Ground state of 3 logarithmic charges on the interval (−1, 1) beside 3 fixed charges

3 classical unit charges move on the interval (−1, 1), with the pair energy −ln|x − x′|. Each also has the energy U(x) = −2 ln|x + 1| − ln|x| − 3 ln|x − 1|, from a charge 2 fixed at −1, a charge 1 fixed at 0 and a charge 3 fixed at 1. Find the lowest energy E₀, and how many charges lie on each side of 0.

Bounds, including the cost of any other n, are rounded outwards (lower ones down, upper ones up). Gaps come from the printed bounds.

With the order fixed, and the number n of charges left of 0, every term is convex, so the energy lies above its tangent plane and a stationary point is that sector's minimum. Following Stieltjes, let y = Π(x − x_i). The force on x_i from the other mobile charges is y″/(2y′), and must equal U′ = −2/(x + 1) − 1/x − 3/(x − 1). So (x³ − x)y″ + (12x² + 2x − 2)y′ vanishes at all 3 zeros of y, and is a multiple of y. The leading power fixes the factor as 42x + λ, with λ still free.

Moving 42xy to the left leaves a tridiagonal eigenvalue problem for λ:
1 ↦ −42x
x ↦ −30x² + 2x − 2
x² ↦ −16x³ + 4x² − 6x
x³ ↦ 6x³ − 12x²
The leading minors of λ minus this matrix, by the three-term recursion, are
λ
λ² − 2λ − 84
λ³ − 6λ² − 256λ + 336
λ⁴ − 12λ³ − 412λ² + 2256λ + 14112

The last has 4 real roots. Each gives a y with a different n, as isolating its zeros in interval arithmetic shows, so every sector is covered. Σx and E use the unrounded zeros.
λ | Σx | zeros | n | E, at least
−17.06 | −1.441 | −0.762, −0.486, −0.194 | 3 | 6.9310
−3.898 | −0.619 | −0.712, −0.37, 0.463 | 2 | 5.158885
8.776 | 0.174 | −0.631, 0.238, 0.566 | 1 | 6.0622
24.182 | 1.136 | 0.128, 0.367, 0.641 | 0 | 9.8955
Each sector attains its E, so 5.158885 ≤ E₀ ≤ 5.158886, with n = 2. Any other n costs at least 0.90 more. For n = 2, y ≈ x³ + 0.6186x² − 0.2371x − 0.1217.

Cluster bounds, for comparison. Averaging over all subsets of m charges, E is 6/(m(m − 1)) times the mean energy of a subset in the weaker field tU, with t = (m − 1)/2. The same equation gives a subset's minimum. The last column is the gap per pair, relative to the unit coupling.
m | t | best positions | minimum | factor | lower bound | gap
2 | 1/2 | −0.624, 0.451 | 1.33968 | 3 | 4.019 | 38%